Rydberg blockade on an 11-site fragment of the simple cubic lattice, at detuning Δ = 1

Among 11 atoms, the blockaded pairs are 1–2, 1–6, 2–7, 3–4, 3–5, 4–6, 5–6, 5–10, 6–7, 6–8, 6–11, 7–9, 8–9, 10–11. No such pair may be doubly excited. In units of half the Rabi frequency, H = −Σ σˣᵢ − Δk on the allowed configurations, where k counts excited atoms and Δ = 1. Bound the lowest energy E₀.

Bounds, including those on Hψ/ψ, ⟨k⟩ and the cliques' levels, are rounded outwards (lower ones down, upper ones up). Widths come from the printed bounds.

Keeping the blockade only inside the cliques {1}, {2,7}, {3,5}, {4,6}, {8,9}, {10,11} enlarges the space, which can only lower the energy. Each clique is then a superatom whose drive grows as √size, with lowest level −(1 + √(1 + 4×2))/2 = −2 and −(1 + √(1 + 4×1))/2 > −1.619, so E₀ ≥ −5×2 − 1.619 = −11.619.

Off-diagonal elements are ≤ 0, so E₀ ≥ min Hψ/ψ for any ψ > 0 (Barta). The N(k) configurations with k excitations leave at most F(k) atoms free to be excited. Take ψ = 1.06ᵏ. Then Hψ/ψ (last column) is lowest for an excited set that leaves the most free:
k | N | such a set | its free atoms | F | −k/1.06 − k − 1.06F ≥
0 | 1 | {} | {1…11} | 11 | −11.66
1 | 11 | {1} | {3,4,5,7…11} | 8 | −10.43
2 | 41 | {1,4} | {5,7…11} | 6 | −10.25
3 | 68 | {1,7,8} | {3,4,5,10,11} | 5 | −11.14
4 | 50 | {1,4,5,11} | {7,8,9} | 3 | −10.96
5 | 13 | {1,4,5,7,8} | {11} | 1 | −10.78
6 | 1 | {1,4,5,7,8,11} | {} | 0 | −11.67
So this ψ gives E₀ ≥ −11.67. From above, ψ = 1.1ᵏ weights the rows by N×1.21ᵏ ≈ 1, 13.3, 60.0, 120, 107, 33.7, 3.14. The unrounded weights give ⟨k⟩ ≥ 3.278, so E₀ ≤ −(1 + 2/1.1)⟨k⟩ ≤ −9.23.

Now let ψ be any function of k. Barta gives E₀ ≥ −10.92 if every ratio r(k) = ψ(k+1)/ψ(k) has F(k)r(k) ≤ 10.92 − k − k/r(k−1). Rounding each down:
  r(0) = 10.92/11 → 0.992
  r(1) = (10.92 − 1 − 1/0.992)/8 → 1.113
  r(2) = (10.92 − 2 − 2/1.113)/6 → 1.187
  r(3) = (10.92 − 3 − 3/1.187)/5 → 1.078
  r(4) = (10.92 − 4 − 4/1.078)/3 → 1.069
  r(5) = (10.92 − 5 − 5/1.069)/1 → 1.242
and finally 10.92 − 6 − 6/1.242 ≈ 0.089 ≥ 0. This is a tridiagonal eigenproblem with squared off-diagonals (k+1)F(k) = 11, 16, 18, 20, 15, 6. Rayleigh's upper bound replaces F(k) by its mean (k+1)N(k+1)/N(k), giving 11, 2²×41/11 ≈ 14.9, 3²×68/41 ≈ 14.9, 4²×50/68 ≈ 11.8, 5²×13/50 ≈ 6.50, 6²×1/13 ≈ 2.77.

Or each excited atom brings its own factor:
atoms | neighbours | factor | true occupation ≈
1, 4, 8, 11 | 1: {2,6} | 1.17 | 0.67
2, 3, 9, 10 | 2: {1,7} | 0.82 | 0.03
5, 7 | 5: {3,6,10} | 1.17 | 0.63
6 | 6: {1,4,5,7,8,11} | 0.82 | 0.0004
Of the 185 configurations, none is worse than the first of these three:
  {1,4,5,7,8,11} excited, none free: −6 − 6/1.17 ≥ −11.129
  none excited, all free: −6×1.17 − 5×0.82 ≥ −11.120
  {2,3,6,9,10} excited, none free: −5 − 5/0.82 ≥ −11.098
So E₀ ≥ −11.129, against −11.67 with one factor.

Barta's and Rayleigh's bounds, each optimized separately, with parameters counted after symmetry and widths relative to the 3.8873 that driving provably gains below −6:
  ψ(k), from the two tridiagonal eigenvalues (6 parameters): [−10.9127, −9.3016], 41%
  a factor per excited atom (4 parameters): [−11.1188, −9.8734], 32%
  × a function of k (9 parameters): [−10.6369, −9.8763], 20%
  × a factor per free atom (13 parameters): [−9.9478, −9.8865], 1.6%
  × second-neighbour pair factors (18 parameters): [−9.9232, −9.8868], 0.94%
  eigenvector (all 185 configurations): [−9.8874, −9.8873]

Elsewhere ψ(k) gives [−2.39, −2.33] at Δ = −4, [−7.51, −6.51] at Δ = 0, [−15.21, −13.58] at Δ = 2 and [−120.31, −120.13] at Δ = 20. For large Δ the ends approach −6Δ − 6/Δ and −6Δ − 2.77/Δ.